A Delsarte–Yudin test of a regular simplex with 21 vertices with all antipodes as a ground state of exp(−2r²) on S¹⁹

N = 42 classical particles lie on the unit sphere in ℝ²⁰, and r is the chord between two. The energy E sums exp(−2r²) over all 861 pairs, and E₀ is its minimum. The candidate is the vectors in ℝ²¹ with 1 entry 20 and 20 entries −1, normalized, in the hyperplane of zero sum, together with their negatives.

Bounds are rounded outwards (lower ones down, upper ones up). Unlike other decimals, differences from a bound (also as percentages) use its printed value.

Each has squared length 420. Moving j of the positive entries, in C(1, j) C(20, j) ways, lowers the dot product by 441j, so the inner product of the unit vectors is 1 − (21/20)j. The negatives repeat each count with the opposite sign.

With t = x·y = 1 − r²/2, a pair has f(t) = exp(4t − 4). The zonal polynomials of S¹⁹ are P₁ = t, P₂ = (20t² − 1)/19, P₃ = (22t³ − 3t)/19, P₄ = (176t⁴ − 44t² + 1)/133, … Decimals are calculated from unrounded values, and then rounded.
t | partners n | f | P₂ | P₃ | P₄
−1 | 1 | 0.0003354626 | 1 | −1 | 1
−1/20 | 20 | 0.01499558 | −1/20 | 31/4000 | 67/10000
1/20 | 20 | 0.02237077 | −1/20 | −31/4000 | 67/10000
So E/N = ½ Σ n f = 0.3738312. The candidate's structure factors S_k = 1 + Σ n P_k are S₁ = 0, S₂ = 0, S₃ = 0, S₄ = 567/250, so it's a 3-design. Any configuration's S_k are sums of squares, and for h = Σ c_k P_k,
2E/N = 42c₀ − h(1) + Σ n (f − h) + Σ_(k≥1) c_k S_k.
A bound needs h ≤ f and c₁, c₂, … ≥ 0.

Interpolating f at its own −1, −1/20, −1/20, 1/20, 1/20 gives Newton coefficients 0.0003354626, 0.0154317, 0.04689538, 0.08647719, 0.1044497, and h = 0.02637631 + 0.1000092 P₁ + 0.1644394 P₂ + 0.1694018 P₃ + 0.07893075 P₄. It proves E₀/N ≥ 0.28432, and misses the candidate by (c₄S₄)/2 ≈ 0.0895.

In an ideal 3-design, the 41 partners would have Σt = −1, Σt² = 11/10, Σt³ = −1. Gauss quadrature puts them at the roots of 210t² + 190t − 1, that is at −0.91, 0.0052, with weights 1.33, 39.67. Let h touch f nearby. The divided differences of f at −6/7, −6/7, 0, 0 are
order 0: 0.0005940355, 0.0005940355, 0.01831564, 0.01831564
order 1: 0.002376142, 0.0206752, 0.07326256
order 2: 0.02134891, 0.06135191
order 3: 0.04667017
Newton's products expand as
t + 6/7 = 6/7 + P₁
(t + 6/7)² = 769/980 + (12/7) P₁ + (19/20) P₂
(t + 6/7)²t = 3/35 + (939/1078) P₁ + (57/35) P₂ + (19/22) P₃
So h = 0.02338338 + 0.07962667 P₁ + 0.09628717 P₂ + 0.04030606 P₃. The slack f − h = (t + 6/7)²t² f⁽⁴⁾(ξ)/24 is nonnegative, like every derivative of f. Hence E₀/N ≥ (42c₀ − h(1))/2 ≈ (42 × 0.02338338 − 0.2396033)/2, and
0.37124 ≤ E₀/N ≤ 0.37384.

These bounds differ by 0.00260, which is 1.4% of the 0.182 saved over random positions. Of the slack, 11.6% comes from t = −1, 37.0% from t = −1/20 and 51.4% from t = 1/20. The best of 100 numerical descents has the candidate's energy, to 0.01% of the gap, so its optimality is left open here.

Lower degrees give 0.340 (degree 1, contacts at −0.024) and 0.3692 (degree 2, contacts at −1, 0.003).